The anatomy of a DQG certificate for acrylonitrile (H₂CCHCN) with C3–N at 2 Å, (12e, 11o)

The model geometry is planar Cs, with these bond lengths in Å: C1–C2 1.33; C2–C3 1.41; C3–N 1.15; C1–H1 1.08; C1–H2 1.08; C2–H3 1.09. Angles: C2–C3–N 180°, C3–C2–C1 123°, H3–C2–C1 122°, H1–C1–C2 122°, H2–C1–C2 122°. Dihedral: C3–C2–C1–H1 0°. From there C3–N is set to 2 Å, the pieces moving rigidly. H is the Coulomb Hamiltonian of 12 electrons in the 11 natural orbitals of a ¹A′ CASSCF/cc-pVDZ solution, with 8 inner orbitals (8 a′) kept full. This finite model is defined by its integrals in double precision, and its lower bounds say nothing about the continuum.

Orbitals (Cs labels; main atomic weights):
1 (a′): N 2s
2 (a′): σ(C1–H1); H1 1s 44%, C1 2p 41%
3 (a″): π(C–C); C2 2p 50%, C1 2p 37%
4 (a′): σ(C3–N); N 2p 43%, C3 2p 29%
5 (a′): in-plane π(C3–N); N 2p 59%, C3 2p 40%
6 (a″): π(C3–N); N 2p 57%, C3 2p 31%
7 (a″): π*(C3–N); N 2p 42%, C3 2p 42%
8 (a′): in-plane π*(C3–N); C3 2p 56%, N 2p 42%
9 (a′): σ*(C3–N); N 2p 56%, C3 2s 21%
10 (a″): π*(C–C); C2 2p 49%, C1 2p 37%
11 (a′): σ*(C1–H1); H1 1s 54%, C1 2p 25%

The determinant Φ with occupations |22222200000⟩ lies at −169.2733 hartree. E is H's lowest singlet eigenvalue, in millihartree (mEh) from there, and −E will be called the correlation energy. Which spin and symmetry blocks of the D, Q and G conditions carry the lower bound, and which squares hold its slack?

Energy bounds are rounded outwards (lower ones down, upper ones up). The gaps and percentages that follow come from the printed numbers, except the channels' shares in Φ and Ψ, which are rounded to add up to 100%.

⟨H⟩ is linear in the one- and two-electron density matrices (the moments), so its minimum under conditions that every state obeys is a lower bound, here certified in interval arithmetic. The minimizing moments are called the optimum. With annihilators a, occupations n = a†a and their total N, ⟨B†B⟩ ≥ 0 for any linear combination B of monomials aa (D), a†a† (Q) or a†a (G). The moments are spin-invariant, and obey the sum rules ⟨X(N − 12)⟩ = ⟨XS_z⟩ = 0 for X = 1 or a†a. So the 12 electrons form 21 singlet and 45 triplet pairs, and the 10 holes 15 and 30. The singlet operators are P(p,q) = (a_p↑a_q↓ + a_q↑a_p↓)/√2, P(p,p) = a_p↑a_p↓ and C(p,q) = (a†_p↑a_q↑ + a†_p↓a_q↓)/√2, and the triplets are represented by R(p,q) = a_p↑a_q↑ and M(p,q) = a†_p↑a_q↓. Each condition thus splits into a singlet and a triplet channel, which are matrices with a row for each operator.

Full CI (30,632 ¹A′ functions) gives a state Ψ with the leading weights |22222200000⟩ 0.465, |22222020000⟩ 0.102, |22221111000⟩ 0.088, |22220202000⟩ 0.086, |22211201100⟩ 0.038, |22212110100⟩ 0.033 and occupations 1.995, 1.981, 1.916, 1.771, 1.520, 1.477, 0.527, 0.481, 0.232, 0.081, 0.018. With such a weight, Φ may lie well above the Hartree–Fock determinant, which would make relative gaps look smaller. Ψ proves E ≤ −393.7 and is numerically exact, so a lower bound's gap to that is its own slack. DQG gives E ≥ −428.4 in 3.3 s, a gap of 34.7 mEh, or 8.8% of the correlation energy.

The multipliers found write H − L = Σ w B†B, with L the bound and w ≥ 0 in mEh, up to the sum rules and the spin average. So in Φ the squares add up to −L = 428.4 mEh. These are the largest, with the leading terms of each normalized B (all such details are uncertified).
block | terms of B that annihilate Φ | its other terms | w | ⟨B†B⟩ in Φ | product
G singlet A′ | 0.46 C(4,9) + 0.37 C(5,8) + 0.29 C(6,7) + … | 0.27 C(8,5) − 0.23 C(2,2) + 0.23 C(7,6) + 0.19 C(9,4) + 0.18 C(4,4) + … | 1031 | 0.17 | 175
G singlet A′ | 0.46 C(11,11) + 0.24 C(6,7) + 0.23 C(10,10) + … | 0.45 C(2,2) − 0.25 C(1,1) + 0.23 C(3,3) − 0.16 C(5,5) + 0.16 C(7,6) + … | 1834 | 0.051 | 93.5
Q singlet A′ | 0.89 P†(1,1) − 0.21 P†(1,4) − 0.15 P†(6,7) + … | 0.11 P†(8,8) + 0.11 P†(9,9) + 0.10 P†(7,7) + 0.02 P†(7,10) | 668 | 0.033 | 22.0
G singlet A′ | 0.95 C(2,11) − 0.18 C(11,11) + … | −0.16 C(2,2) + 0.09 C(11,2) + 0.07 C(3,3) + 0.03 C(4,4) + 0.03 C(6,6) + … | 889 | 0.011 | 9.78
That is 70% of the sum.

In Ψ they add up to the gap, and the bound would be exact if every B annihilated Ψ. These are the largest there.
block | terms of B that annihilate Φ | its other terms | w | ⟨B†B⟩ in Ψ | product
G singlet A′ | 0.46 C(4,9) + 0.37 C(5,8) + 0.29 C(6,7) + … | 0.27 C(8,5) − 0.23 C(2,2) + 0.23 C(7,6) + 0.19 C(9,4) + 0.18 C(4,4) + … | 1031 | 0.0033 | 3.40
G singlet A′ | 0.46 C(11,11) + 0.24 C(6,7) + 0.23 C(10,10) + … | 0.45 C(2,2) − 0.25 C(1,1) + 0.23 C(3,3) − 0.16 C(5,5) + 0.16 C(7,6) + … | 1834 | 0.0011 | 2.02
G triplet A′ | 0.43 M(2,2) − 0.43 M(1,4) − 0.37 M(4,4) + … | 0.06 M(8,5) + 0.04 M(7,6) − 0.04 M(10,3) + 0.04 M(9,4) + 0.02 M(11,2) + … | 294 | 0.0049 | 1.44
G singlet A′ | 0.67 C(4,9) − 0.46 C(5,8) − 0.27 C(6,7) + … | −0.23 C(5,5) + 0.22 C(6,6) − 0.14 C(4,4) + 0.10 C(1,1) + 0.07 C(10,6) + … | 26.2 | 0.049 | 1.28
That is 23% of the sum.

Each channel's share of those two sums, over all its squares before rounding, and the bound without it:
channel | rows | in Φ | in Ψ | E ≥ without it | factor on the gap
D singlet | 66 | 6% | 7% | −433.4 | ×1.14
D triplet | 55 | < 1% | 2% | −429.0 | ×1.02
Q singlet | 66 | 17% | 15% | −485.8 | ×2.65
Q triplet | 55 | < 1% | 5% | −428.9 | ×1.01
G singlet | 121 | 70% | 48% | −3373 | ×85.9
G triplet | 121 | 7% | 23% | −452.5 | ×1.69

Without the G singlet, the optimum violates G, for example on orbitals 5 [in-plane π(C3–N)] and 8 [in-plane π*(C3–N)]. Take B₁ = a†₅↑a₈↑ and B₂ = a†₅↓a₈↓.
rounded mean of | Ψ | optimum
B₁†B₁ = (1−n₅↑)n₈↑ = n₈↑ − n₅↑n₈↑ | 0.190 | −0.018
B₂†B₂ = (1−n₅↓)n₈↓ = n₈↓ − n₅↓n₈↓ | 0.190 | −0.018
B₁†B₂ = a†₈↑a₅↑a†₅↓a₈↓ = −a†₅↓a†₈↑a₈↓a₅↑ | −0.013 | −0.223
The last column's −0.018 for B₁ is already impossible, and the cross term makes it worse. For B = B₁ + B₂, ⟨B†B⟩ = −0.018 − 0.018 − 2×0.223 = −0.482, against 0.354 in Ψ.

Without the Q singlet, the optimum violates Q, for example on orbitals 1 [N 2s], 4 [σ(C3–N)] and 9 [σ*(C3–N)]. Take B₁ = a†₉↑a†₉↓, B₂ = a†₄↑a†₄↓ and B₃ = a†₁↑a†₁↓.
rounded mean of | Ψ | optimum
B₁†B₁ = (1−n₉↑)(1−n₉↓) = 1 − n₉↑ − n₉↓ + n₉↑n₉↓ | 0.826 | 0.817
B₂†B₂ = (1−n₄↑)(1−n₄↓) = 1 − n₄↑ − n₄↓ + n₄↑n₄↓ | 0.056 | 0.049
B₃†B₃ = (1−n₁↑)(1−n₁↓) = 1 − n₁↑ − n₁↓ + n₁↑n₁↓ | 0.002 | 0.037
B₁†B₂ = a₉↓a₉↑a†₄↑a†₄↓ = a†₄↑a†₄↓a₉↓a₉↑ | −0.200 | −0.225
B₁†B₃ = a₉↓a₉↑a†₁↑a†₁↓ = a†₁↑a†₁↓a₉↓a₉↑ | −0.034 | −0.164
B₂†B₃ = a₄↓a₄↑a†₁↑a†₁↓ = a†₁↑a†₁↓a₄↓a₄↑ | 0.008 | −0.022
For B = B₁ + 2B₂ + 2B₃, the last column gives ⟨B†B⟩ = 0.817 + 4×0.049 + 4×0.037 − 4×0.225 − 4×0.164 − 8×0.022 = −0.571, against 0.186 in Ψ.

Without the G triplet, the optimum violates G, for example on orbitals 5 [in-plane π(C3–N)] and 6 [π(C3–N)]. Take B₁ = a†₆↑a₆↓ and B₂ = a†₅↑a₅↓.
rounded mean of | Ψ | optimum
B₁†B₁ = (1−n₆↑)n₆↓ = n₆↓ − n₆↑n₆↓ | 0.090 | 0.050
B₂†B₂ = (1−n₅↑)n₅↓ = n₅↓ − n₅↑n₅↓ | 0.084 | 0.013
B₁†B₂ = a†₆↓a₆↑a†₅↑a₅↓ = a†₅↑a†₆↓a₆↑a₅↓ | −0.045 | −0.054
In the last column the cross term's size exceeds the Cauchy–Schwarz limit √(0.050×0.013) = 0.025. For B = B₁ + B₂, ⟨B†B⟩ = 0.050 + 0.013 − 2×0.054 = −0.045, against 0.084 in Ψ.

Without the D singlet, the optimum violates D, for example on orbitals 6 [π(C3–N)], 7 [π*(C3–N)] and 8 [in-plane π*(C3–N)]. Take B₁ = a₆↓a₆↑, B₂ = a₇↓a₇↑ and B₃ = a₈↓a₈↑.
rounded mean of | Ψ | optimum
B₁†B₁ = n₆↑n₆↓ | 0.648 | 0.633
B₂†B₂ = n₇↑n₇↓ | 0.172 | 0.130
B₃†B₃ = n₈↑n₈↓ | 0.157 | 0.118
B₁†B₂ = a†₆↑a†₆↓a₇↓a₇↑ | −0.324 | −0.292
B₁†B₃ = a†₆↑a†₆↓a₈↓a₈↑ | −0.010 | 0.013
B₂†B₃ = a†₇↑a†₇↓a₈↓a₈↑ | 0.008 | −0.082
For B = B₁ + 2B₂ + B₃, the last column gives ⟨B†B⟩ = 0.633 + 4×0.130 + 0.118 − 4×0.292 + 2×0.013 − 4×0.082 = −0.199, against 0.209 in Ψ.

Dropping a single symmetry block of G gives these lower bounds, and factors on the gap.
symmetry | rows | singlet | triplet
A′ | 65 | −3359 (×85.5) | −452.4 (×1.69)
A″ | 56 | −442.0 (×1.39) | −428.6 (×1.01)